Raising a lower bound a few operators at a time: 6 electrons in 5 orbitals of [H···H···SiH₃]⁻ with H1 1.01 Å from H2 and 1.69 Å from Si

The reacting complex [H···H···SiH₃]⁻, with H1 1.01 Å from H2 and 1.69 Å from Si, in a straight line. Bond lengths in Å: Si–H6 1.46. We keep 6 electrons in 5 atom-centred combinations of RHF/def2-SVP orbitals, and freeze the other 14. They are 1 = sp(Si→H6), 2 = s(H6), 3 = s(H1), 4 = sp(Si→H1), 5 = s(H2).

Let a_p and b_p remove an up and a down electron from orbital p, and E_pq = a_p†a_q + b_p†b_q. Then H = Σ h_pq E_pq + ½ Σ (pq|rs) (E_pq E_rs − δ_qr E_ps) is defined by these rounded integrals, with h_pq = h_qp and (pq|rs) = (qp|rs) = (rs|pq). Any others are set to zero. That can drop small repulsion integrals. With that and the rounding, this H is only a model of the active space. Energies are in millihartree.
h11 = −1447, h22 = −1552, h33 = −1766, h44 = −1572, h55 = −1407, h12 = −301, h13 = 16, h14 = −151, h15 = 7, h23 = 3, h24 = −49, h25 = 1, h34 = −279, h35 = −218, h45 = 25
(11|11) = 444, (11|22) = 383, (11|33) = 263, (11|44) = 369, (11|55) = 171, (22|22) = 765, (22|33) = 205, (22|44) = 279, (22|55) = 146, (33|33) = 837, (33|44) = 375, (33|55) = 411, (44|44) = 457, (44|55) = 219, (55|55) = 638
(12|12) = 15, (13|13) = 3, (14|14) = 43, (24|24) = 5, (34|34) = 11, (35|35) = 10, (45|45) = 2
(11|12) = 20, (11|13) = 4, (11|14) = 29, (11|34) = −4, (11|35) = −4, (22|12) = 21, (22|13) = 4, (22|14) = 34, (22|15) = 2, (22|24) = −19, (22|25) = −2, (22|34) = −6, (22|35) = −2, (33|12) = −9, (33|13) = −18, (33|14) = 13, (33|23) = −3, (33|24) = 6, (33|25) = −2, (33|34) = 12, (33|35) = −16, (33|45) = 4, (44|12) = −7, (44|13) = −5, (44|14) = 23, (44|23) = −2, (44|24) = 7, (44|34) = 17, (44|35) = −9, (55|12) = −5, (55|13) = −9, (55|14) = 6, (55|15) = −3, (55|24) = 3, (55|25) = −4, (55|35) = −4, (55|45) = 23
(12|14) = 8, (12|24) = −2, (12|34) = −2, (13|14) = −3, (13|34) = −2, (14|23) = −2, (14|24) = −5, (34|35) = −2

E₀ is the lowest energy of this finite-basis H for 6 electrons with total spin 0. ⟨H⟩ is linear in the moments γ_pq = ⟨E_pq⟩ and Γ(pq|rs) = ⟨E_pq E_rs⟩ − δ_qr γ_ps, the spin-free one- and two-electron reduced density matrices (RDMs). As H is real, we can take the state to be real, with γ_pq = γ_qp and Γ(pq|rs) = Γ(rs|pq) = Γ(qp|sr). Minimizing ⟨H⟩ over all values of the moments that meet a chosen set of necessary conditions is a semidefinite program, and gives a lower bound (the variational 2-RDM method, or bootstrap).

Our operators are the excitations E_pq, the triplet excitations M_pq = √6 b_p†a_q, the singlet pairs S_pq = b_q a_p + b_p a_q, the triplet pairs T_pq = √6 a_q a_p, the hole pairs S† and T†, and c_p = √2 a_p and c†. The square roots only clear fractions. Averaging a state over all directions of its spin leaves γ and Γ unchanged, so we always do so, for trial states too. Then γ and Γ determine the averages of our operators' products. Normal ordering gives
⟨E_pq†E_rs⟩ = δ_pr γ_qs + Γ(qp|rs)
⟨M_pq†M_rs⟩ = 3δ_pr γ_qs − Γ(qp|rs) − 2Γ(qs|rp)
⟨S_pq†S_rs⟩ = Γ(pr|qs) + Γ(ps|qr)
For holes, add 2δ_pq w_rs + 2δ_rs w_pq − δ_ps w_rq − δ_rq w_ps to each Γ(pq|rs), where w = δ − γ.

The N-representability conditions that we impose are:
- Sum rules, two for the number of electrons and one for the total spin: Σ γ_pp = 6, Σ_r Γ(pq|rr) = 5γ_pq and Σ_r Γ(pr|rq) = −γ_pq.
- Box bounds: 0 ≤ γ_pp ≤ 2, 0 ≤ Γ(pp|qq) ≤ 4, and any other γ is within ±1 and Γ within ±2.
- ⟨A†A⟩ ≥ 0 for each single operator A above.
- The square O†O has ⟨O†O⟩ ≥ 0 for every real combination O of the operators in a chosen basis, so that their moment matrix ⟨A†B⟩ is positive semidefinite. It has a block for each type of operator, and the constant 1 counts as type E. Complete blocks give the P (S, T), Q (S†, T†) and G (E, M) conditions.

This H is small enough to diagonalize, so we do that first. To make a trial state, we take the main kets of the exact lowest state, and optimize and round their amplitudes. This trial state, which we don't normalize, gives an upper bound. In its kets, pq creates the singlet pair a_p†b_q† + a_q†b_p†, and pp creates a_p†b_p†.
ψ = 200|22 44 55⟩ + 196|12 44 55⟩ + 161|22 35 44⟩ + 153|12 35 44⟩ + 150|12 34 55⟩ + 150|22 34 55⟩ + 134|11 44 55⟩ + 103|11 35 44⟩ − 103|22 33 45⟩ + 102|11 34 55⟩ − 101|12 33 45⟩ + 77|22 33 44⟩ + 77|22 33 55⟩ + 76|12 33 55⟩ + 72|12 33 44⟩ − 67|11 33 45⟩ + 53|11 33 55⟩ + 48|11 33 44⟩ − 17|23 44 55⟩ − 11|13 44 55⟩ + 9|25 33 44⟩ − 8|11 22 35⟩ − 8|11 22 55⟩ + 7|24 33 55⟩ + 5|14 23 55⟩ + 5|15 33 44⟩ − 4|11 22 33⟩ − 4|14 22 55⟩ − 4|14 25 33⟩ + 4|14 33 55⟩ + 3|11 25 44⟩ + 3|13 22 45⟩ − 3|15 22 44⟩ − 2|11 23 55⟩ + 2|11 25 34⟩
Its energy is U ≈ −6014.020, and its correlation energy, counted from the determinant of its most occupied natural orbitals, is 23. The orbitals hold 0.83, 1.17, 0.95, 1.53 and 1.51 electrons, each rounded separately. By the gap we mean U minus the lower bound, and by a gain or loss a rise or fall of the lower bound. We also solve with complete blocks beforehand, and use that bound and E₀ to judge our progress and decide when to stop.

We start from 10 operators, and add 40 by a quick search that, after each solve, takes the candidate with the highest estimated gain per operator. That gives this basis:
Complete blocks: T†
Block E: 1, E11, E33, E34, E45, E51, E52, E54, E55
Block M: M11, M13, M21, M23, M41
Block S: all but S15 and S55
Block S†: all but S15† and S35†
The bound is then −6037.87.

At each step we look for single operators or small groups that would rule out the current minimizer, and shortlist them, mainly by cheap estimates that use ψ. We try each candidate by solving again, and keep the one that raises the bound most per operator. Those that we show or work through are picked afterwards: the winner, and a sample that favours large gains and violations. Choices are made before rounding, and ties or very near ties are broken arbitrarily. Gains, losses and computed bounds follow from the rounded gaps, so a very small gain or loss shows as zero. Moments, matrix entries, weights and other diagnostics are each rounded from unrounded values, so they can disagree in the last digits, or show as zero when small. Numbers are computed in floating point unless they are called proved. Proved bounds are rounded outwards, and the windows between them come from the printed numbers, as do percentages. By the minimizer we mean the optimal moments, taken near their analytic centre if they aren't unique.

The dual solution is a certificate: it writes ⟨H⟩ as the bound plus nonnegative terms, such as weighted squares. A term's slack is its value in ψ, so the slacks add up to the gap and show where the bound, or ψ, falls short. In a tight certificate, an operator's square can therefore have a large weight only if the operator nearly annihilates ψ. A certificate's split into squares isn't unique, so squares that we quote in different places can come from different splits. If a square averages to −v at the minimizer, forcing it up to zero should raise the bound by about kv²/2, where k is its stiffness. A new operator often gains more than that, since it allows other squares too. One extra solve gives the stiffness of every square: 1/k = gᵀ(∇²Φ)⁻¹g, where g is the gradient of that average with respect to the independent moments, and Φ = −μ Σ log det is the interior-point solver's barrier, summed over the blocks and scalar inequalities, at the central path's point with μ = gap/200.

Step 1. The gap is 23.85. We try 46 candidates, and show 7.
Slack in each block or other part of the certificate, leaving out any that rounds to zero: E 8.3, M 0.2, S 5.6, S† 5.6, T† 4.2.
The off-diagonal moments that lower the minimizer's energy most, relative to ψ, are γ35 = 0.74 (0.70 in ψ; coefficient −436 in ⟨H⟩, counting every term with this moment), γ14 = 0.034 (0.017 in ψ; coefficient −302 in ⟨H⟩), Γ(14|41) = −0.68 (−0.64 in ψ; coefficient 43 in ⟨H⟩) and Γ(35|44) = 1.30 (1.21 in ψ; coefficient −18 in ⟨H⟩).
add | lowest eigenvector of the enlarged matrix | eigenvalue −v | eigenvector's square in ψ | k | kv²/2 | gain
E31 | 0.8 E52 + 0.6 E31 − 0.1 E11 + 0.08 E33 + … | −0.14 | 0.018 | 0.16 | <0.01 | 0.00
E53 | 0.6 E53 − 0.4 E54 + 0.3 E33 − 0.4 + … | −0.069 | 0.039 | 4.0 | 0.01 | 9.30
M22 | 0.7 M11 + 0.6 M21 + 0.3 M22 + 0.1 M41 + … | −0.012 | 0.0027 | 4000 | 0.29 | 0.45
M53 | 0.7 M21 − 0.5 M53 + 0.4 M11 + 0.2 M13 + … | −0.21 | 0.19 | 0.024 | <0.01 | 0.00
S15 | 0.6 S15 − 0.5 S13 + 0.4 S23 − 0.4 S25 + … | −0.30 | 0.023 | 0.073 | <0.01 | 0.00
S15† | 0.5 S15† + 0.4 S23† + 0.4 S25† − 0.3 S14† + … | −0.19 | 0.031 | 0.092 | <0.01 | 0.33
S35† | 0.7 S35† + 0.6 S55† + 0.3 S33† + 0.2 S24† + … | −0.37 | 0.038 | 0.10 | 0.01 | 4.84
We keep E53, which moves an electron from s(H1) to s(H2). The new certificate has E53 in the square of E53 + 0.88 E33 + 0.06 E55 − 1.87 + …, with weight 85, and its cross terms with E53 supply −307 of the coefficient −436 of γ35 in ⟨H⟩.

Step 2. The gap is 14.55. We try 45 candidates.
Off the diagonal, the energy is lowered most by γ35 = 0.711 (0.699 in ψ; coefficient −436 in ⟨H⟩), γ14 = 0.030 (0.017 in ψ; coefficient −302 in ⟨H⟩), Γ(33|35) = 0.36 (0.32 in ψ; coefficient −32 in ⟨H⟩) and Γ(45|55) = −0.396 (−0.377 in ψ; coefficient 46 in ⟨H⟩).
As a check, we then solve for each operator not yet in block E, with these gains: E12 → 0.16; E13 → 0.04; E14 → 0.05; E15 → 0.16; E21 → 0.01; E22 → 0.75; E23 → 0.05; E24 → 0.07; E25 → 0.03; E31 → 0.00; E32 → 0.05; E35 → 4.77; E41 → 0.01; E42 → 0.04; E43 → 0.73; E44 → 0.75.
And for each not yet in block M: M12 → 0.01; M14 → 0.00; M15 → 0.00; M22 → 0.03; M24 → 0.00; M25 → 0.00; M31 → 0.15; M32 → 0.09; M33 → 0.00; M34 → 0.03; M35 → 0.00; M42 → 0.07; M43 → 0.01; M44 → 0.01; M45 → 0.00; M51 → 0.03; M52 → 0.00; M53 → 0.00; M54 → 0.00; M55 → 0.00.
And for each not yet in block S: S15 → 0.00; S55 → 4.32.
And for each not yet in block S†: S15† → 0.14; S35† → 7.23.
The best of these is also the best of our candidates. We keep S35†, which puts a singlet pair into s(H1) and s(H2). The operator S35† + 1.5 S45† puts an electron into the bonding combination of s(H1) and sp(Si→H1), φ3 + 1.5φ4 (where φ_p is orbital p), which already holds 1.99 electrons. So its square averages to only 0.0019 in ψ, against 0.59 for S35† alone. The new certificate has S35† in the square of S35† + 0.52 S45† + 0.5 S55† + 0.25 S33† + …, with weight 112, and its cross terms with S35† supply −337 of the coefficient −436 of γ35 in ⟨H⟩.

Step 3. The gap is 7.32. We try 44 candidates, and show 12.
Slack by part: E 1.6, M 0.1, S 1.9, S† 3.0, T† 0.7.
Terms with most slack, taking at most one from each block: the square of E55 − 0.6 E53 − 0.28 E34 − 1.14 + … with weight 123 has 1.2; the square of S34† + 0.72 S33† + 0.62 S44† − 0.42 S24† + … with weight 72 has 1.1.
(a) The minimizer has Γ(33|45) = −0.624 (−0.652 in ψ; coefficient 8 in ⟨H⟩) and Γ(33|35) = 0.337 (0.323 in ψ; coefficient −32 in ⟨H⟩). For A = E35, B = E45, C = E33 and D = E54,
⟨A†A⟩ = γ55 + Γ(35|53) = 1.3350
⟨A†B⟩ = Γ(35|54) = −0.8848, ⟨B†B⟩ = γ55 + Γ(45|54) = 0.6003
⟨A†C⟩ = γ35 + Γ(33|35) = 1.0357, ⟨B†C⟩ = Γ(33|45) = −0.6239, ⟨C†C⟩ = γ33 + Γ(33|33) = 1.332
⟨A†D⟩ = Γ(35|45) = −0.1321, ⟨B†D⟩ = Γ(45|45) = 0.0580, ⟨C†D⟩ = Γ(33|45) = −0.624, ⟨D†D⟩ = γ44 + Γ(45|54) = 0.608
So O = A + B − 0.5C − 0.4D has ⟨O†O⟩ = −0.0061, against 0.022 in ψ.
Adding E35 would give the enlarged matrix the lowest eigenvalue −0.011, whose eigenvector's square has stiffness 20000, which suggests a gain of 1.2. It gains 1.53.
(b) The minimizer has Γ(11|22) = 0.596 (0.567 in ψ). For A = M21, B = M11 and C = M34,
⟨A†A⟩ = 3γ11 − 2Γ(11|22) − Γ(12|21) = 0.7624
⟨A†B⟩ = −3Γ(11|12) = −1.1382, ⟨B†B⟩ = 3γ11 − 3Γ(11|11) = 1.709
⟨A†C⟩ = −Γ(12|34) − 2Γ(14|32) = −0.110, ⟨B†C⟩ = −Γ(11|34) − 2Γ(13|41) = −0.075, ⟨C†C⟩ = 3γ44 − 2Γ(33|44) − Γ(34|43) = 2.20
So O = A + 0.67B + 0.07C has ⟨O†O⟩ = −0.0073, against 0.011 in ψ.
Adding M34 would give eigenvalue −0.0082 and stiffness 7300, so we expect 0.25. It gains 0.45.
Gains from other candidates: E13, E14 and E25 → 0.04; E43 → 1.42; M12 → 0.29; M31 → 0.10; M35, M53 and M54 → 0.13; M44 → 0.30; M53 → 0.00; S15 → 0.00; S55 → 1.36; S15† → 0.78.
We keep E35, which moves an electron from s(H2) to s(H1). The operator E35 + 1.5 E45 puts an electron into the bonding combination of s(H1) and sp(Si→H1), φ3 + 1.5φ4, which already holds 1.99 electrons. So its square averages to only 0.025 in ψ, against 1.3 for E35 alone. The new certificate has E35 in the square of E33 + 0.88 E53 − 0.76 E35 − 0.75 E45 + 0.03 E11 − 0.99 + …, with weight 93, and its cross terms with E35 supply −4.7 of the coefficient −8 of Γ(11|35) in ⟨H⟩.

Step 4. The gap is 5.79. We try 42 candidates.
Off the diagonal, the energy is lowered most by γ14 = 0.029 (0.017 in ψ; coefficient −302 in ⟨H⟩), Γ(14|41) = −0.673 (−0.645 in ψ; coefficient 43 in ⟨H⟩), γ34 = 0.6922 (0.6906 in ψ; coefficient −558 in ⟨H⟩) and Γ(14|14) = −0.034 (−0.016 in ψ; coefficient 43 in ⟨H⟩).
As a check, we then solve for each operator not yet in block E, with these gains: E12 → 0.00; E13 → 0.00; E14 → 0.01; E15 → 0.06; E21 → 0.00; E22 → 0.31; E23 → 0.02; E24 → 0.03; E25 → 0.02; E31 → 0.08; E32 → 0.12; E41 → 0.00; E42 → 0.03; E43 → 1.12; E44 → 0.31.
And for each not yet in block M: M12 → 0.31; M14 → 0.07; M15 → 0.04; M22 → 0.33; M24 → 0.06; M25 → 0.07; M31 → 0.13; M32 → 0.11; M33 → 0.00; M34 → 0.34; M35 → 0.08; M42 → 0.11; M43 → 0.05; M44 → 0.20; M45 → 0.09; M51 → 0.00; M52 → 0.00; M53 → 0.00; M54 → 0.00; M55 → 0.05.
And for each not yet in block S: S15 → 0.00; S55 → 0.74.
And for each not yet in block S†: S15† → 0.28.
The best of these is also the best of our candidates. We keep E43, which moves an electron from s(H1) to sp(Si→H1). The operator E43 − E53 puts an electron into the combination of orbitals φ4 − φ5, which already holds 1.99 electrons. So its square averages to only 0.018 in ψ, against 0.74 for E43 alone. The new certificate has E43 in the square of E33 + 0.84 E43 − 0.49 E53 − 2.08 + …, with weight 79, and its cross terms with E43 supply −277 of the coefficient −558 of γ34 in ⟨H⟩.

Step 5. The gap is 4.67. We try 42 candidates, and show 12.
Terms with most slack: the square of S24† − 0.47 S13† + 0.36 S23† − 0.24 S14† + … with weight 53 has 0.7; the square of S14 − 0.63 S24 − 0.53 S13 + 0.26 S23 + … with weight 28 has 0.6; the square of E53 + 0.92 E33 − 0.78 E35 − 0.69 E45 + … with weight 97 has 0.35.
(a) The minimizer has Γ(33|35) = 0.331 (0.323 in ψ; coefficient −32 in ⟨H⟩) and Γ(33|33) = 0.380 (0.385 in ψ). For A = S33, B = S35, C = S34 and D = S55,
⟨A†A⟩ = 2Γ(33|33) = 0.7609
⟨A†B⟩ = 2Γ(33|35) = 0.6612, ⟨B†B⟩ = Γ(33|55) + Γ(35|53) = 1.066
⟨A†C⟩ = 2Γ(33|34) = 0.6554, ⟨B†C⟩ = Γ(33|45) + Γ(34|53) = 0.1052, ⟨C†C⟩ = Γ(33|44) + Γ(34|43) = 1.052
⟨A†D⟩ = 2Γ(35|35) = 0.336, ⟨B†D⟩ = 2Γ(35|55) = 1.123, ⟨C†D⟩ = 2Γ(35|45) = −0.262, ⟨D†D⟩ = 2Γ(55|55) = 2.18
So O = A − 0.74B − 0.5C + 0.17D has ⟨O†O⟩ = −0.0093, against 0.011 in ψ.
Adding S55 would give eigenvalue −0.034 and stiffness 110, so we expect 0.06. It gains 0.55.
(b) The minimizer has Γ(13|52) = −0.51 (−0.34 in ψ; coefficient 0 in ⟨H⟩) and Γ(12|53) = 0.51 (0.68 in ψ; coefficient 0 in ⟨H⟩). For A = M21, B = M53 and C = M11,
⟨A†A⟩ = 3γ11 − 2Γ(11|22) − Γ(12|21) = 0.76
⟨A†B⟩ = −Γ(12|53) − 2Γ(13|52) = 0.51, ⟨B†B⟩ = 3γ33 − 2Γ(33|55) − Γ(35|53) = 0.57
⟨A†C⟩ = −3Γ(11|12) = −1.14, ⟨B†C⟩ = −Γ(11|35) − 2Γ(13|51) = 0.08, ⟨C†C⟩ = 3γ11 − 3Γ(11|11) = 1.72
So O = A − 0.7B + 0.6C has ⟨O†O⟩ = −0.49, against 0.28 in ψ.
Adding M53 would give eigenvalue −0.27 and stiffness 0.0058, so we expect less than 0.01. It gains 0.00. The new minimizer satisfies this square mainly by moving Γ(13|52) from −0.51 to −0.32.
Gains from other candidates: E12 → 0.14; E41 → 0.06; E44 → 0.14; M12 → 0.16; M22 → 0.16; M31, M32 and M52 → 0.01; M34 → 0.46; M45 → 0.17; S15 → 0.00; S15† → 0.26.
We keep S55, which takes a singlet pair from s(H2).

Step 6. The gap is 4.12. We try 41 candidates, and show 9.
Slack by part: E 0.44, M 0.11, S 1.03, S† 1.91, T† 0.63.
(a) The minimizer has Γ(12|53) = 0.51 (0.68 in ψ; coefficient 0 in ⟨H⟩) and Γ(13|52) = −0.51 (−0.34 in ψ; coefficient 0 in ⟨H⟩). For A = S13†, B = S15† and C = S23†,
⟨A†A⟩ = 2 − γ11 − γ33 + Γ(11|33) + Γ(13|31) = 0.61
⟨A†B⟩ = −γ35 + Γ(11|35) + Γ(13|51) = −0.44, ⟨B†B⟩ = 2 − γ11 − γ55 + Γ(11|55) + Γ(15|51) = 0.33
⟨A†C⟩ = −γ12 + Γ(12|33) + Γ(13|32) = −0.51, ⟨B†C⟩ = Γ(12|53) + Γ(13|52) = 0, ⟨C†C⟩ = 2 − γ22 − γ33 + Γ(22|33) + Γ(23|32) = 0.43
So O = A + 0.9B + 0.8C has ⟨O†O⟩ = −0.46, against 0.064 in ψ.
Adding S15† would give eigenvalue −0.26 and stiffness 0.015, so we expect less than 0.01. It gains 0.30.
(b) The minimizer has Γ(11|22) = 0.584 (0.567 in ψ). For A = M21, B = M11, C = M41 and D = M34,
⟨A†A⟩ = 3γ11 − 2Γ(11|22) − Γ(12|21) = 0.7674
⟨A†B⟩ = −3Γ(11|12) = −1.1418, ⟨B†B⟩ = 3γ11 − 3Γ(11|11) = 1.707
⟨A†C⟩ = −2Γ(11|24) − Γ(12|41) = 0.000, ⟨B†C⟩ = −3Γ(11|14) = −0.068, ⟨C†C⟩ = 3γ11 − 2Γ(11|44) − Γ(14|41) = 0.67
⟨A†D⟩ = −Γ(12|34) − 2Γ(14|32) = −0.091, ⟨B†D⟩ = −Γ(11|34) − 2Γ(13|41) = −0.075, ⟨C†D⟩ = −3Γ(14|34) = −0.04, ⟨D†D⟩ = 3γ44 − 2Γ(33|44) − Γ(34|43) = 2.28
So O = A + 0.7B + 0.1C + 0.06D has ⟨O†O⟩ = −0.0070, against 0.0071 in ψ.
Adding M34 would give eigenvalue −0.0064 and stiffness 14000, so we expect 0.29. It gains 0.46.
Gains from other candidates: E13 → 0.04; E24 → 0.12; M12 → 0.21; M25 → 0.06; M35, M53 and M54 → 0.16; M44 → 0.29; S15 → 0.04.
We keep M34, which moves an electron from sp(Si→H1) to s(H1) and flips its spin.

Step 7. The gap is 3.66. We try 39 candidates, and show 7.
Off the diagonal, the energy is lowered most by γ14 = 0.025 (0.017 in ψ; coefficient −302 in ⟨H⟩), Γ(14|14) = −0.039 (−0.016 in ψ; coefficient 43 in ⟨H⟩) and Γ(14|41) = −0.659 (−0.645 in ψ; coefficient 43 in ⟨H⟩).
add | eigenvector | −v | in ψ | k | kv²/2 | gain
E44 | 0.5 E43 − 0.4 E44 − 0.4 E45 − 0.3 E53 + … | −0.0032 | 0.0020 | 17000 | 0.09 | 0.23
M12 | 0.7 M12 − 0.7 M11 + 0.1 M21 − 0.08 M13 + … | −0.018 | 0.0019 | 1200 | 0.19 | 0.46
M35, M53, M54 | 0.6 M21 − 0.6 M53 + 0.4 M54 + 0.3 M11 + … | −0.55 | 0.016 | 0.0033 | <0.01 | 0.08
M44 | 0.6 M44 + 0.6 M21 + 0.4 M34 + 0.4 M11 + … | −0.012 | 0.0040 | 5000 | 0.36 | 0.31
M53 | 0.7 M21 − 0.6 M53 + 0.4 M11 − 0.1 M34 + … | −0.28 | 0.11 | 0.0040 | <0.01 | 0.00
M54 | 0.6 M21 + 0.6 M54 + 0.4 M11 + 0.4 M34 + … | −0.27 | 0.024 | 0.0042 | <0.01 | 0.00
S15† | 0.6 S15† + 0.5 S13† + 0.4 S23† − 0.3 S14† + … | −0.26 | 0.014 | 0.014 | <0.01 | 0.27
We keep M12, which moves an electron from s(H6) to sp(Si→H6) and flips its spin. The operator M12 − 1.2 M11 takes an electron from the antibonding combination of s(H6) and sp(Si→H6), φ2 − 1.2φ1, which holds only 0.015 electrons. So its square averages to only 0.051 in ψ, against 1.8 for M12 alone. The new certificate has M12 in the square of M11 − 0.81 M12 + 0.25 M21 + 0.04 M34 + …, with weight 39, and its cross terms with M12 supply −190 of the coefficient −602 of γ12 in ⟨H⟩.

Step 8. The gap is 3.20. We try 39 candidates, and show 8.
Terms with most slack: the square of S14† + 0.58 S13† − 0.36 S23† − 0.34 S24† + … with weight 35 has 0.43; the square of S12 − 0.64 S11 − 0.56 S22 + 0.14 S24 + … with weight 45 has 0.35; the square of M11 + 0.91 M21 − 0.38 M12 − 0.12 M23 + … with weight 64 has 0.28.
add | eigenvector | −v | in ψ | k | kv²/2 | gain
E23 | 0.6 E53 − 0.5 E55 − 0.4 E54 − 0.09 E23 + … | −0.0031 | 0.0043 | 18000 | 0.09 | 0.20
E41 | 0.7 E41 − 0.7 E52 + 0.05 E51 − 0.03 E34 + … | −0.13 | 0.007 | 0.018 | <0.01 | 0.01
M24 | 0.8 M11 − 0.5 M12 + 0.3 M21 − 0.04 M24 + … | −0.0020 | 0.0041 | 22000 | 0.04 | 0.11
M44 | 0.6 M21 + 0.6 M44 + 0.4 M34 + 0.3 M12 + … | −0.014 | 0.0032 | 4700 | 0.46 | 0.36
M53 | 0.7 M21 − 0.6 M53 + 0.3 M12 + 0.2 M11 + … | −0.33 | 0.11 | 0.0031 | <0.01 | 0.06
M54 | 0.7 M21 + 0.6 M54 + 0.4 M34 + 0.2 M12 + … | −0.29 | 0.022 | 0.0032 | <0.01 | 0.00
S15 | 0.6 S25 − 0.5 S15 − 0.5 S23 + 0.3 S24 + … | −0.26 | 0.014 | 0.012 | <0.01 | 0.01
S15† | 0.6 S15† + 0.5 S13† + 0.4 S23† − 0.3 S24† + … | −0.26 | 0.013 | 0.012 | <0.01 | 0.18
We keep M44, which flips the spin in sp(Si→H1). The operator M44 + 0.7 M34 puts an electron into the bonding combination of sp(Si→H1) and s(H1), φ4 + 0.7φ3, which already holds 1.99 electrons. So its square averages to only 0.008 in ψ, against 1.2 for M44 alone. The new certificate has M44 in the square of M21 + 0.51 M44 + 0.44 M12 + 0.38 M34 + …, with weight 27.

Step 9. The gap is 2.835. We try 37 candidates, and show 9.
add | eigenvector | −v | in ψ | k | kv²/2 | gain
E23 | 0.6 E53 − 0.5 E55 − 0.09 E23 + 0.3 + … | −0.0030 | 0.0042 | 17000 | 0.077 | 0.212
E31 | 0.7 E52 + 0.7 E31 + 0.09 E51 − 0.03 E53 + … | −0.16 | 0.012 | 0.018 | <0.001 | 0.001
E44 | 0.6 E43 − 0.4 E44 − 0.4 E45 − 0.4 E53 + … | −0.0023 | 0.0012 | 38000 | 0.10 | 0.183
M33 | 0.6 M11 − 0.5 M44 − 0.4 M12 − 0.05 M33 + … | −0.0028 | 0.0036 | 15000 | 0.059 | 0.078
M35, M53, M54 | 0.6 M21 − 0.6 M53 + 0.4 M54 + 0.3 M12 + … | −0.65 | 0.004 | 0.0020 | <0.001 | 0.296
M45 | 0.7 M12 + 0.5 M21 − 0.4 M11 + 0.3 M45 + … | −0.079 | 0.069 | 0.011 | <0.001 | 0.031
M53 | 0.7 M21 − 0.6 M53 + 0.3 M12 + 0.2 M11 + … | −0.34 | 0.11 | 0.0027 | <0.001 | 0.140
M54 | 0.7 M21 + 0.6 M54 + 0.2 M34 + 0.2 M12 + … | −0.29 | 0.019 | 0.0026 | <0.001 | 0.106
S15† | 0.6 S15† + 0.5 S13† + 0.4 S23† − 0.3 S14† + … | −0.26 | 0.013 | 0.011 | <0.001 | 0.082
We keep E23, which moves an electron from s(H1) to s(H6).

Step 10. The gap is 2.623. We try 36 candidates.
Slack by part: E 0.44, M 0.22, S 0.56, S† 0.67, T† 0.73.
As a check, we then solve for each operator not yet in block E, with these gains: E12 → 0.026; E13 → 0.002; E14 → 0.003; E15 → 0.002; E21 → 0.000; E22 → 0.115; E24 → 0.011; E25 → 0.014; E31 → 0.002; E32 → 0.018; E41 → 0.000; E42 → 0.026; E44 → 0.115.
And for each not yet in block M: M14 → 0.039; M15 → 0.045; M22 → 0.044; M24 → 0.043; M25 → 0.012; M31 → 0.019; M32 → 0.022; M33 → 0.048; M35 → 0.018; M42 → 0.032; M43 → 0.047; M45 → 0.015; M51 → 0.020; M52 → 0.000; M53 → 0.083; M54 → 0.090; M55 → 0.045.
And for each not yet in block S: S15 → 0.004.
And for each not yet in block S†: S15† → 0.052.
The best of these is also the best of our candidates. We keep E22, which counts the electrons in s(H6). The sum E11 + E22 counts the electrons in sp(Si→H6) and s(H6) together, and that number fluctuates much less than its parts: its variance is 0.0038 in ψ, against 0.40 for E22 alone. The new certificate has E22 in the square of E55 + 0.93 E33 + 0.31 E22 + 0.25 E11 − 3.04 + …, with weight 99.

Step 11. The gap is 2.508. We try 34 candidates, and show 7.
Gains from some candidates: E12 → 0.010; E21 → 0.000; M35 and M53 → 0.128; M53 → 0.059; M54 → 0.045; S15 → 0.012; S15† → 0.046.
A larger group can help where its members can't. So when progress is slow, we may also add many of a block's operators at once, and repeatedly drop those that the certificate needs least. Of the groups along the way that are small enough for one step (never over 14) and keep over 15% of the gain that the pruning starts with, we take the one that gains most per operator. Blocks that are hardly violated or lack fewer than four operators are left out. A dash means that the operators added gain too little to be worth pruning, or that pruning left no such group.
block | lowest eigenvalue if complete | missing operators | gain from all | group left by pruning | its gain | per operator
E | −0.22 | 12 | 0.809 | E12, E14, E21, E24, E32, E41, E42, E44 | 0.630 | 0.079
M | −0.67 | 17 | 0.814 | M32, M35, M43, M45, M54, M55 | 0.398 | 0.066
We keep E12, E14, E21, E24, E32, E41, E42 and E44.

Step 12. The gap is 1.878. We try 28 candidates, and show 9.
Slack by part: E 0.73, M 0.23, S 0.32, S† 0.42, T† 0.18.
(a) The minimizer has Γ(13|52) = −0.318 (−0.343 in ψ; coefficient 0 in ⟨H⟩) and Γ(12|53) = 0.696 (0.685 in ψ; coefficient 0 in ⟨H⟩). For A = S15†, B = S23† and C = S45†,
⟨A†A⟩ = 2 − γ11 − γ55 + Γ(11|55) + Γ(15|51) = 0.3230
⟨A†B⟩ = Γ(12|53) + Γ(13|52) = 0.3780, ⟨B†B⟩ = 2 − γ22 − γ33 + Γ(22|33) + Γ(23|32) = 0.4389
⟨A†C⟩ = −γ14 + Γ(14|55) + Γ(15|54) = −0.005, ⟨B†C⟩ = Γ(24|35) + Γ(25|34) = 0.028, ⟨C†C⟩ = 2 − γ44 − γ55 + Γ(44|55) + Γ(45|54) = 0.25
So O = A − 0.9B + 0.1C has ⟨O†O⟩ = −0.0054, against 0.022 in ψ.
Adding S15† would give eigenvalue −0.018 and stiffness 0.0032, so we expect less than 0.001. It gains 0.053.
(b) The minimizer has Γ(14|52) = 0.204 (0.223 in ψ; coefficient 0 in ⟨H⟩) and Γ(12|54) = −0.472 (−0.460 in ψ; coefficient 0 in ⟨H⟩). For A = M21, B = M11, C = M54 and D = M44,
⟨A†A⟩ = 3γ11 − 2Γ(11|22) − Γ(12|21) = 0.7820
⟨A†B⟩ = −3Γ(11|12) = −1.1500, ⟨B†B⟩ = 3γ11 − 3Γ(11|11) = 1.705
⟨A†C⟩ = −Γ(12|54) − 2Γ(14|52) = 0.0644, ⟨B†C⟩ = −Γ(11|45) − 2Γ(14|51) = 0.0002, ⟨C†C⟩ = 3γ44 − 2Γ(44|55) − Γ(45|54) = 1.087
⟨A†D⟩ = −Γ(12|44) − 2Γ(14|42) = 0.0085, ⟨B†D⟩ = −Γ(11|44) − 2Γ(14|41) = 0.0624, ⟨C†D⟩ = −3Γ(44|45) = 1.1250, ⟨D†D⟩ = 3γ44 − 3Γ(44|44) = 1.191
So O = A + 0.66B − 0.6C + 0.5D has ⟨O†O⟩ = −0.0070, against 0.016 in ψ.
Adding M54 would give eigenvalue −0.0073 and stiffness 2900, so we expect 0.077. It gains 0.141.
Gains from other candidates: E13 → 0.019; E25 → 0.048; M33 → 0.033; M33 and M53 → 0.109; M53 and M54 → 0.188; M53, M54 and M55 → 0.222; S15 → 0.003.
We keep M54, which moves an electron from sp(Si→H1) to s(H2) and flips its spin. The new certificate has M54 in the square of M21 + M44 + 0.8 M11 − 0.28 M54 + …, with weight 21.

Step 13. The gap is 1.737. We try 27 candidates, and show 9.
Terms with most slack: the square of E41 + 0.64 E22 − 0.5 E24 − 0.98 + … with weight 44 has 0.35; the square of S14† + 0.38 S24† + 0.35 S13† − 0.17 S55† + … with weight 40 has 0.19.
Off the diagonal, the energy is lowered most by γ14 = 0.0196 (0.0169 in ψ; coefficient −302 in ⟨H⟩), Γ(14|14) = −0.029 (−0.016 in ψ; coefficient 43 in ⟨H⟩), Γ(14|41) = −0.658 (−0.645 in ψ; coefficient 43 in ⟨H⟩) and Γ(22|24) = 0.024 (0.019 in ψ; coefficient −38 in ⟨H⟩).
add | eigenvector | −v | in ψ | k | kv²/2 | gain
E25 | 0.7 E41 − 0.3 E23 + 0.2 E11 + 0.2 E25 + … | −0.00090 | 0.0032 | 50000 | 0.020 | 0.040
M22 | 0.6 M21 − 0.5 M22 + 0.5 M44 + 0.3 M34 + … | −0.0010 | 0.0018 | 11000 | 0.006 | 0.017
M32 | 0.6 M44 + 0.5 M12 − 0.4 M11 − 0.07 M32 + … | −0.00049 | 0.0012 | 45000 | 0.005 | 0.012
M35, M53 | 0.6 M53 − 0.5 M12 − 0.4 M21 + 0.2 M11 + … | −0.021 | 0.0015 | 0.88 | <0.001 | 0.080
M51 | 0.6 M11 − 0.5 M44 − 0.4 M12 − 0.2 M51 + … | −0.0010 | 0.0017 | 12000 | 0.006 | 0.015
M53 | 0.7 M12 − 0.5 M11 + 0.3 M21 − 0.1 M53 + … | −0.0032 | 0.0042 | 2700 | 0.014 | 0.047
M53, M55 | 0.6 M53 − 0.5 M12 − 0.3 M21 − 0.3 M54 + … | −0.014 | 0.0017 | 180 | 0.018 | 0.081
S15 | 0.5 S15 − 0.4 S13 − 0.4 S33 − 0.4 S25 + … | −0.011 | 0.0031 | 0.0076 | <0.001 | 0.025
S15† | 0.6 S15† − 0.5 S33† + 0.4 S25† − 0.3 S35† + … | −0.017 | 0.0011 | 0.0042 | <0.001 | 0.163
We keep S15†, which puts a singlet pair into sp(Si→H6) and s(H2).

Step 14. The gap is 1.574. We try 28 candidates, and show 9.
add | eigenvector | −v | in ψ | k | kv²/2 | gain
E13, E15 | 0.4 E14 + 0.3 E53 − 0.3 E42 − 0.3 E22 + … | −0.0014 | 0.0017 | 21000 | 0.021 | 0.068
E13, E15, E25 | 0.3 E22 − 0.3 E33 + 0.3 E13 − 0.3 E53 + … | −0.0015 | 0.00088 | 18000 | 0.020 | 0.088
E25 | 0.7 E41 − 0.3 E23 + 0.3 E32 + 0.2 E25 + … | −0.00091 | 0.0039 | 41000 | 0.017 | 0.027
E31 | 0.5 E41 + 0.4 E22 − 0.3 E24 + 0.3 E31 + … | −0.00087 | 0.0025 | 27000 | 0.010 | 0.028
M14 | 0.8 M11 + 0.5 M21 − 0.4 M12 + 0.012 M14 + … | −0.00026 | 0.0012 | 290000 | 0.010 | 0.016
M22 | 0.7 M21 + 0.6 M44 + 0.3 M34 − 0.3 M22 + … | −0.00021 | 0.0012 | 24000 | 0.001 | 0.003
M43, M53 | 0.5 M11 + 0.5 M53 + 0.5 M21 − 0.3 M43 + … | −0.0094 | 0.0017 | 450 | 0.020 | 0.022
M51 | 0.7 M44 + 0.5 M21 + 0.3 M34 + 0.1 M51 + … | −0.00032 | 0.0010 | 57000 | 0.003 | 0.008
S15 | 0.6 S12 − 0.5 S22 − 0.3 S14 − 0.2 S15 + … | −0.00077 | 0.0016 | 8100 | 0.002 | 0.005
We keep E13 and E15.

With 22 operators added, the bound is −6015.526 and the gap is 1.506. We stop here to keep the program small.

To judge what completing one block would gain, we can add up kv²/2 over the negative eigenvectors that it would have at the last minimizer:
block | lowest eigenvalue | Σ kv²/2 | gain
E | −0.0011 | 0.023 | 0.049
M | −0.016 | 0.10 | 0.394
S | −0.000083 | <0.001 | 0.000
T | 0.0057 | 0 | 0.000
Completing every block, which gives all of P, Q and G, would leave a gap of 1.068. Adding the T1 and T2 conditions as well, ⟨O†O + OO†⟩ ≥ 0 for every cubic O, would leave 0.196.

To see which of the first 13 choices still matter, we take each out of the final basis in turn:
operators | gain when added | loss if removed now
E53 | 9.30 | 0.418
S35† | 7.23 | 1.55
E35 | 1.53 | 0.375
E43 | 1.12 | 0.601
S55 | 0.55 | 0.587
M34 | 0.46 | 0.390
M12 | 0.46 | 0.179
M44 | 0.36 | 0.405
E23 | 0.212 | 0.027
E22 | 0.115 | 0.000
E12, E14, E21, E24, E32, E41, E42, E44 | 0.630 | 0.781
M54 | 0.141 | 0.284
S15† | 0.163 | 0.175

The sum-of-squares certificate for the conditions that we chose, rounded to rational numbers and verified in exact arithmetic, proves E₀ ≥ −6015.527. These are some of its main squares:
weight | operator | slack
240 | E33 + 0.51 E53 − 0.37 E34 − 1.81 + … | 0.04
149 | E22 + 0.46 E44 − 0.42 E43 − 1.93 + … | 0.14
141 | E11 + 0.51 E21 + 0.49 E44 − 1.68 + … | 0.09
66 | S22† + 0.72 S12† + 0.05 S11† − 0.04 S45† + … | 0.01
41 | S35 − 0.79 S33 + 0.7 S34 − 0.52 S45 + … | 0.10
39 | M11 − 0.61 M12 + 0.57 M21 + 0.38 M44 + … | 0.07
To see why S22† and S12† go together, note that S22†|11 35 44⟩ = −S12†|12 35 44⟩. These kets have amplitudes 103 and 153 in ψ, so they cancel in S22† + 0.67 S12†. Its square averages to 0.0010 in ψ, against 0.53 for S22† alone.

With the trial state, we have proved −6015.527 ≤ E₀ ≤ −6014.020, a window of 1.507, or 6.6% of ψ's correlation energy. Our earlier diagonalization gave E₀ ≈ −6014.216, so the lower bound is off by 1.311 and the upper by 0.196.